Young-diagram inequalities for an SU(3) strip with four sites, one square and two pentagons per cell

For each n ∈ ℤ, the sites aₙ, bₙ, cₙ and dₙ have three states (colours), P swaps two sites, and

H = Σₙ [4 [P(aₙ, cₙ) + P(aₙ, dₙ) + P(bₙ, aₙ₊₁)] + 3 [P(aₙ, aₙ₊₁) + P(cₙ, bₙ₊₁) + P(dₙ, bₙ₊₁)]].

Bound the ground-state energy per cell, e, in exact rationals.

Bounds are rounded outwards (lower ones down, upper ones up), but values after ≈ are rounded to the nearest. The gap and percentages come from the printed bounds.

Averaged over n, let x = ⟨P(aₙ, cₙ) + P(aₙ, dₙ)⟩/2, y = ⟨P(aₙ, aₙ₊₁)⟩, z = ⟨P(bₙ, aₙ₊₁)⟩ and u = ⟨P(cₙ, bₙ₊₁) + P(dₙ, bₙ₊₁)⟩/2, so that e = 8x + 3y + 4z + 6u. A block here is two groups of sites, with one coupling inside each and one between them. The sum P(A) of all swaps in a group equals Σ(column − row) over the boxes of its Young diagram, which has at most three rows and is written by row lengths. The swaps across are P(A; B) = P(A ∪ B) − P(A) − P(B), and α⊗β → γ gives the diagrams of A, B and A ∪ B. A block's lowest level, averaged over its images under the lattice's symmetries, is a linear inequality on the means, and a linear program combines these.

Single bonds give x ≥ −1, y ≥ −1, z ≥ −1 and u ≥ −1, so e ≥ −8 − 3 − 4 − 6 = −21. Such blocks of three gain nothing in x, y, z and u alone.

Blocks of four sites:
- P(b₁, c₂, d₂; a₂) is least for [21]⊗[1] → [211], at −2 − 0 = −2, so 2x + z ≥ −2 (the last optimum had −3).
- P(a₁, b₂; c₁, d₁) is least for [11]⊗[2] → [211], at −2 + 1 − 1 = −2, tied with [2]⊗[11] → [211] and [2]⊗[2] → [22], so x + u ≥ −1 (was −2).
- P(a₁, b₁, a₃; a₂) is least for [21]⊗[1] → [211], at −2 − 0 = −2, so 2y + z ≥ −2 (was −3).
Then e = (2x + z) + 6(x + u) + (3/2)(2y + z) + (3/2)z ≥ −2 − 6 − 3 − 3/2 = −25/2 = −12.5. An optimal point is x = −1/2, y = −1/2, z = −1, u = −1/2.

Blocks of up to five sites:
- P(a₁, b₁, c₂, d₂; a₂) is least for [22]⊗[1] → [221], at −2 − 0 = −2, tied with [31]⊗[1] → [311], so 2x + y + z ≥ −2 (was −5/2).
- P(a₁, b₁, c₂, a₃; a₂) is least for [22]⊗[1] → [221], at −2 − 0 = −2, tied with [31]⊗[1] → [311], so x + 2y + z ≥ −2 (was −5/2).
- P(c₁, d₁, a₃; b₂) is least for [21]⊗[1] → [211], at −2 − 0 = −2, so z + 2u ≥ −2.
Then e = (11/5)(2x + y + z) + (2/5)(x + 2y + z) + (16/5)(x + u) + (7/5)(z + 2u) ≥ −22/5 − 4/5 − 16/5 − 14/5 = −56/5 = −11.2. An optimal point is x = −2/5, y = −2/5, z = −4/5, u = −3/5.

Blocks of six sites:
- P(a₁, b₁, c₂, d₂, a₃; a₂) is least for [32]⊗[1] → [321], at 0 − 2 = −2, tied with [41]⊗[1] → [411], so 2x + 2y + z ≥ −2 (was −12/5).
Then e = 2(2x + y + z) + (1/2)(2x + 2y + z) + 3(x + u) + (3/2)(z + 2u) ≥ −4 − 1 − 3 − 3 = −11. An optimal point is x = −1/2, y = 0, z = −1, u = −1/2.

All two-group blocks of up to six among nine consecutive sites (ordered a₁, b₁, c₁, d₁, a₂, …), with 21 unknowns, stay at −11.

From above, take products of antisymmetrized blocks. A swap is −1 inside one, and between blocks its mean is the chance of equal colours. Periods of 1, 2 and 3 cells were searched.
- Single sites, repeated every two cells: give colour 1 to a₁, b₁, colour 2 to c₁, d₁, a₂ and colour 3 to b₂, c₂, d₂. Then x = 0, y = 0, z = 0 and u = 0, so e ≤ 0.
- Pairs, repeated every two cells: antisymmetrize a₁c₁ in colours {1, 2}, d₁b₂ in colours {1, 3}, a₂c₂ in colours {1, 3} and d₂b₃ in colours {1, 2}. Then x = (−2×1 + 2×1/4)/4 = −3/8, y = 1/4, z = 1/4 and u = (−2×1 + 2×1/4)/4 = −3/8, so e ≤ −7/2 = −3.5.
- Up to three sites, repeated every three cells: antisymmetrize b₁a₂c₂ in a singlet, c₁d₁b₂ in a singlet, d₂b₃a₄ in a singlet and a₃c₃d₃ in a singlet. Then x = (3×1/3 − 3×1)/6 = −1/3, y = 1/3, z = (−2×1 + 1/3)/3 = −5/9 and u = (−3×1 + 3×1/3)/6 = −1/3, so e ≤ −53/9 ≈ −5.8889.

Numerically, weighted clusters of 9 sites certify e ≥ −10.459 (0.4 s for the best cluster tried), and a matrix-product state of bond dimension 32 certifies e ≤ −8.436 (7 s). The gap between the rational bounds −11 and −53/9 is 5.11, about 33% of the best upper bound's depth below the infinite-temperature energy of 7.

The matrix-product state has x = −0.431, y = 0.049, z = −0.656 and u = −0.419 (uncertified).

With coupling J on the y and u bonds, e = 8x + Jy + 4z + 2Ju. The inequalities above give:

J | optimal x, y, z, u | e ≥
0 to 4 | −1/2, 0, −1, −1/2 | −8 − J
4 to 16 | 0, −1, 0, −1 | −3J